Cutting planes from counting electrons and coupling spins: 5 electrons in 5 orbitals of MnClN

MnClN, linear at the metal. It lies along z. Bond lengths in Å: Mn–N 1.58. We keep 5 electrons in 5 localized ROHF/def2-SVP orbitals of the quartet, and freeze the other 44. Filled in the mean field: 1 = σ(Mn–N). Half filled: 2 = dxy(Mn), 3 = dx²−y²(Mn), 4 = dxz(Mn). Empty: 5 = σ*(Mn–N).

H = Σ h_pq E_pq + ½ Σ (pq|rs)(E_pq E_rs − δ_qr E_ps), where E_pq = a_p†a_q + b_p†b_q, and a and b annihilate up and down electrons. Our bounds are for this finite model, defined by these rounded integrals, with h_pq = h_qp, (pq|rs) = (qp|rs) = (rs|pq) and all others zero. All energies are in millihartree.
h11 = −3376, h22 = −3638, h33 = −3629, h44 = −3489, h55 = −1968, h13 = −48, h15 = −589, h35 = 99
(11|11) = 710, (11|22) = 704, (11|33) = 701, (11|44) = 705, (11|55) = 487, (22|22) = 882, (22|33) = 840, (22|44) = 780, (22|55) = 412, (33|33) = 876, (33|44) = 782, (33|55) = 414, (44|44) = 813, (44|55) = 440, (55|55) = 644
(12|12) = 29, (13|13) = 30, (14|14) = 22, (15|15) = 129, (23|23) = 19, (24|24) = 32, (25|25) = 7, (34|34) = 31, (35|35) = 10, (45|45) = 9
(11|13) = 10, (11|15) = 118, (11|35) = −15, (22|13) = 21, (22|15) = 168, (22|35) = −28, (33|13) = 17, (33|15) = 166, (33|35) = −32, (44|13) = −1, (44|15) = 155, (44|35) = −31, (55|13) = −10, (55|15) = −89, (55|35) = 15
(12|23) = −2, (12|25) = 13, (13|15) = 10, (13|35) = 11, (14|34) = 10, (14|45) = 9, (15|35) = −19, (23|25) = −2, (34|45) = 4

How far can a lower bound on the energy E of the lowest quartet be raised by linear inequalities that can be derived by hand, with no new matrix conditions? The variational 2-RDM (two-electron reduced density matrix) lower bound, or bootstrap, is a semidefinite program. Its unknowns are the one- and two-body moments (expectation values), and it minimizes ⟨H⟩ under conditions that the true state meets. The moments that it finds, the minimizer, need not be those of any state. They can be taken real, and averaged over spin rotations and the changes of orbitals' signs that leave H unchanged. For an open shell, averaging over rotations makes the program smaller but the bound weaker. We start with the sum rules ⟨N⟩ = 5, ⟨E_pq N⟩ = 5⟨E_pq⟩ and ⟨S²⟩ = 15/4, and with ⟨O†O⟩ ≥ 0 for every O that removes two electrons (the P condition), adds two (Q) or moves one (G). At each step we try several further conditions, and keep the cheapest that gains at least two thirds as much as the best.

For orbital 1, say, α1 = a1†a1, β1 = b1†b1, α1′ = 1 − α1, n1 = E11, m1 = 2 − n1, q1 = n1 − 1, S1 is its spin, and z1, s1 and d1 project on zero, single and double occupation. A configuration lists the number of electrons in each orbital. The upper bound comes from a truncated configuration-interaction (CI) trial state, here CI in the configurations 21110, 11111, 01112 and 11012, at −10361.771. Its main configurations, with their weights rounded down, are 21110 95.6%, 11111 2.4%, 01112 1.9%, 11012 0.05%. We build several such states with the help of full CI, which is affordable here, and pick one with a small error. Full CI also guides the search, by showing how much is left to gain. Numbers are computed in floating point unless they are called proved. Proved bounds are rounded outwards. Unproved energies and gains can be off by 1 in their last digit, as we round them so that they add up. Working uses the printed numbers, an expectation value given without working uses the unrounded moments, and a 0 may be a small number rounded.

Step 1. P, Q and G give −10364.135, which leaves a gap of 2.364. We show a few of the moments, rounded, in units of 10⁻⁴. We mostly pick ones that differ a lot from the trial state's, or that a test below depends on.
moment | meaning | trial state | minimizer
d5 | σ*(Mn–N) doubly occupied | 196 | 234
s2 | dxy(Mn) singly occupied | 10000 | 9905
z1 | σ(Mn–N) empty | 190 | 306
m1n5 | holes in σ(Mn–N) times electrons in σ*(Mn–N) | 1014 | 1252
S1·S4 | spin correlation of σ(Mn–N) and dxz(Mn) | 52 | 133
E51 | an electron from σ(Mn–N) to σ*(Mn–N) | −1073 | −1152
E51² | a pair from σ(Mn–N) to σ*(Mn–N) | −2696 | −2928
Against the trial state, the minimizer changes the terms of H that move no electrons by +4.84. Among the others, it saves most on moving a pair from σ(Mn–N) to σ*(Mn–N) (−3.00), then an electron from σ(Mn–N) to σ*(Mn–N) (−2.55).

To find the numbered tests, we scan thousands of simple inequalities at the minimizer, and pick a few that it breaks, favouring short ones with a large estimated gain.

(1) X = α5 + β5 − β1′ takes integer values, so X(X − 1) ≥ 0.
⟨½X(X − 1)⟩ = ⟨β1′ − β1′α5 − β1′β5 + α5β5⟩ = 363 − 294 − 332 + 234 = −29, which is impossible. The trial state gives 2.9.

(2) While σ(Mn–N) holds one electron, the other orbitals have spin 1 or 2, to make 3/2 in all. Then S1·S = ½(S² + S1² − (S − S1)²) is 5/4 or −¾. So S1·S ≤ (5/4) s1.
⟨S1·S⟩ = ⟨¾ s1 + S1·S2 + S1·S3 + S1·S4 + S1·S5⟩ = ¾(113) + 119 + 109 + 133 + (−58) ≈ 388
⟨(5/4) s1 − S1·S⟩ = (5/4)(113) − 388 ≈ −247, which is impossible. The trial state gives 0.7.

(3) The spin of dxz(Mn) can couple to σ(Mn–N) only while that holds one electron, and S1·S4 is −¾ in a singlet and ¼ in a triplet. So S1·S4 ≤ ¼ s1.
⟨¼ s1 − S1·S4⟩ = ¼(113) − 133 ≈ −105, which is impossible. The trial state gives 9.8.

A triangle inequality says that the probabilities of an occupation pattern on three spin orbitals and of its opposite have a nonnegative sum.
A condition's cost is its number of Lagrange multipliers: one for an equation or inequality, and r(r + 1)/2 for each spin block with r rows, which makes 1000 for P, Q and G. Its gain is the rise in the bound when we add it and solve again.
condition | cost | gain
(1) alone | 1 | 0.221
(2) alone | 1 | 0.663
(3) alone | 1 | 0.244
(1), (2) and (3) | 3 | 0.755
(2) for every choice of orbitals | 5 | 0.684
(1) for every choice of orbitals | 20 | 0.221
(3) for every choice of orbitals | 20 | 0.704
all triangle inequalities | 240 | 0.259
We keep (2) alone, and the gap falls to 1.701.

Step 2.
moment | meaning | trial state | minimizer
S1·S2 | spin correlation of σ(Mn–N) and dxy(Mn) | 45 | 109
S1·S4 | spin correlation of σ(Mn–N) and dxz(Mn) | 52 | −67
S4·S5 | spin correlation of dxz(Mn) and σ*(Mn–N) | −87 | −14
E31² | a pair from σ(Mn–N) to dx²−y²(Mn) | 0 | −34
E51² | a pair from σ(Mn–N) to σ*(Mn–N) | −2696 | −2877

(4) An orbital that is empty or doubly occupied acts as a spin ½ (Anderson's pseudospin), which adding a pair flips. W = ¼[(n1 − 1)(n3 − 1) − (E13² + E31²)] is a product of the pseudospins of σ(Mn–N) and dx²−y²(Mn). It is ¼ or −¾ if neither is singly occupied, and otherwise 0. So W ≤ ¼(1 − s3).
⟨¼(1 − s3) − W⟩ = ⟨¼ − ¼ q3 − ¼ s3 + ¼ m1q3 + ½ E31²⟩ = 2500 − ¼(5) − ¼(9981) + ¼(15) + ½(−34) = −9.75, which is impossible. The trial state gives 1.5.

(5) Let T = S1 + S4, the spin of σ(Mn–N) and dxz(Mn), and R = S − T. They must couple to spin 3/2, so T·S = ½(S² + T² − R²) is 0 if T² = 0, and otherwise has these ranges: T² = ¾, −¾ to 5/4; T² = 2, −3/2 to 5/2. So 1 + 2 T² − 2 T·S ≥ 0.
⟨T·R⟩ = ⟨S1·S2 + S1·S3 + S1·S5 + S2·S4 + S3·S4 + S4·S5⟩ = 109 + 73 + (−49) + 2495 + 2479 + (−14) = 5093
With T·S = T² + T·R, ⟨1 + 2 T² − 2 T·S⟩ = ⟨1 − 2 T·R⟩ = 10000 − 2(5093) = −186, which is impossible. The trial state gives 38. Mixing in 186/224 ≈ 83% of the trial state would repair it, so alone it can close at most that much of the gap.

(6) The spin of dxy(Mn) can couple to σ(Mn–N) only while that holds one electron. So S1·S2 ≤ ¼ s1.
⟨¼ s1 − S1·S2⟩ = ¼(130) − 109 = −76.5, which is impossible. The trial state gives 16.9. So alone it can close at most 76.5/93.4 ≈ 82% of the gap.

condition | cost | gain
(4) alone | 1 | 0.005
(5) alone | 1 | 0.027
(6) alone | 1 | 0.073
(4), (5) and (6) | 3 | 0.073
(5) for every choice of orbitals | 10 | 0.027
(4) for every choice of orbitals | 20 | 0.028
(6) for every choice of orbitals | 20 | 0.092
(3) for every choice of orbitals | 20 | 0.092
all triangle inequalities | 240 | 0.093
The last addition has cut the gain of (3) for every choice of orbitals from 0.704 to 0.092. We keep (6) alone, and the gap falls to 1.628.

Step 3.
moment | meaning | trial state | minimizer
s2 | dxy(Mn) singly occupied | 10000 | 9941
m1n5 | holes in σ(Mn–N) times electrons in σ*(Mn–N) | 1014 | 1180
q3n5 | excess electrons in dx²−y²(Mn) times electrons in σ*(Mn–N) | −12 | 67
S4·S5 | spin correlation of dxz(Mn) and σ*(Mn–N) | −87 | −15
E51² | a pair from σ(Mn–N) to σ*(Mn–N) | −2696 | −2858

(7) W = ¼[(n3 − 1)(n5 − 1) − (E35² + E53²)] is a product of the pseudospins of dx²−y²(Mn) and σ*(Mn–N). It is ¼ or −¾ if neither is singly occupied, and otherwise 0. So W ≤ ¼(1 − s3).
⟨¼(1 − s3) − W⟩ = ⟨¼ + ¼ q3 − ¼ s3 − ¼ q3n5 + ½ E53²⟩ = 2500 + ¼(6) − ¼(9980) − ¼(67) + ½(−11) = −15.75, which is impossible. The trial state gives 2.9. So alone it can close at most 15.75/18.65 ≈ 84% of the gap.

(8) The spin of dxz(Mn) can couple to dxy(Mn) only while that holds one electron. So S2·S4 ≤ ¼ s2.
⟨¼ s2 − S2·S4⟩ = ¼(9941) − 2489 = −3.75, which is impossible. The trial state gives 1. So alone it can close at most 3.75/4.75 ≈ 79% of the gap.

(9) X = α1′ + α3 + β3 − α5 − β5 takes integer values, so X(X − 1) ≥ 0.
⟨½X(X − 1)⟩ = ⟨α5 + β5 + α1′α3 + α1′β3 − α1′α5 − α1′β5 + α3β3 − α3α5 − β3α5 − α3β5 − β3β5 + α5β5⟩ = 343 + 343 + 187 + 196 − 310 − 280 + 13 − 169 − 208 − 208 − 169 + 225 = −37, which is impossible. The trial state gives 11.8. So alone it can close at most 37/48.8 ≈ 76% of the gap.

condition | cost | gain
(7) alone | 1 | 0.005
(8) alone | 1 | 0.011
(9) alone | 1 | 0.006
(7) for every choice of orbitals | 20 | 0.016
(8) for every choice of orbitals | 20 | 0.019
(3) for every choice of orbitals | 20 | 0.019
(9) for every choice of orbitals | 60 | 0.006
all triangle inequalities | 240 | 0.061
We keep all triangle inequalities, and the gap falls to 1.567.

Step 4. The unit is now 10⁻⁵.
moment | meaning | trial state | minimizer
s2 | dxy(Mn) singly occupied | 100000 | 99221
s4 | dxz(Mn) singly occupied | 100000 | 99297
m1n5 | holes in σ(Mn–N) times electrons in σ*(Mn–N) | 10138 | 11637
S4·S5 | spin correlation of dxz(Mn) and σ*(Mn–N) | −872 | −354
E51 | an electron from σ(Mn–N) to σ*(Mn–N) | −10726 | −11197
Against the trial state, the minimizer changes the terms of H that move no electrons by +3.83. Among the others, it saves most on moving an electron from σ(Mn–N) to σ*(Mn–N) (−1.87), then a pair from σ(Mn–N) to σ*(Mn–N) (−1.84).

(10) While dxz(Mn) holds one electron, the other orbitals have spin 1 or 2, to make 3/2 in all. Then S4·S = ½(S² + S4² − (S − S4)²) is 5/4 or −¾. So S4·S ≤ (5/4) s4.
⟨S4·S⟩ = ⟨¾ s4 + S1·S4 + S2·S4 + S3·S4 + S4·S5⟩ = ¾(99297) + 772 + 24829 + 24785 + (−354) ≈ 124505
⟨(5/4) s4 − S4·S⟩ = (5/4)(99297) − 124505 ≈ −384, which is impossible. The trial state gives 378. So alone it can close at most 384/762 ≈ 50% of the gap.

(11) X = m1 − n5, or 2 less the electrons in σ(Mn–N) and σ*(Mn–N), takes integer values, so X² ≥ X.
⟨X⟩ = ⟨m1 − n5⟩ = 7178 − 6945 = 233
⟨X²⟩ = ⟨m1 + n5 + 2 z1 + 2 d5 − 2 m1n5⟩ = 7178 + 6945 + 2(2383) + 2(2230) − 2(11637) = 75
⟨½X(X − 1)⟩ = ½(75) − ½(233) = −79, which is impossible. The trial state gives 59. So alone it can close at most 79/138 ≈ 57% of the gap.

condition | cost | gain
(10) alone | 1 | 0.014
(11) alone | 1 | 0.014
(10) and (11) | 2 | 0.023
(10) for every choice of orbitals | 5 | 0.014
(11) for every choice of orbitals | 10 | 0.014
(8) for every choice of orbitals | 20 | 0.013
(3) for every choice of orbitals | 20 | 0.013
We keep (10) and (11), and the gap falls to 1.544.

In one more step we solve with 4 conditions, but the one that we would keep narrows the gap by under 1%. We stop without it.

Erdahl's T1 condition is ⟨O†O + OO†⟩ ≥ 0 for any sum O of products of three annihilators. The three-body terms cancel. T2 is like T1, but for products of a creator followed by two annihilators. T2′ extends T2 by letting each of its two squares add its own single annihilators, on any of the same orbitals, to O.
These four additions cost 244, and close 35% of the gap. Leaving out each addition in turn would lose 0.213, 0.046, 0.072 and 0.023. For comparison, P, Q and G would leave 0.256 with all of T1 at a cost of 875, or 0.230 with all of T2′ at a cost of 10455. On top of all of T2′, our inequalities would add next to nothing.

For the member of the multiplet with Sz = S, which S₊ annihilates, instead of the average over rotations, P, Q and G alone would cost 2795 and leave an energy gap of 0.229.

For the conditions that we kept, the Lagrange multipliers write H as a constant plus terms with nonnegative expectation values (a sum-of-squares certificate, too long to print). Rounding them and the trial state, checking in exact arithmetic and rounding the result outwards proves −10363.315 ≤ E ≤ −10361.770.
Evaluating the certificate in the trial state shows where the remaining gap is, rounded so as to add up: 0.138 in P, 0.108 in Q, 1.207 in G, 0.002 in (2), 0.036 in (6), 0.021 in all triangle inequalities and 0.032 in (10) and (11). Full CI gives −10362.000, so 0.229 of the gap is the trial state's own error.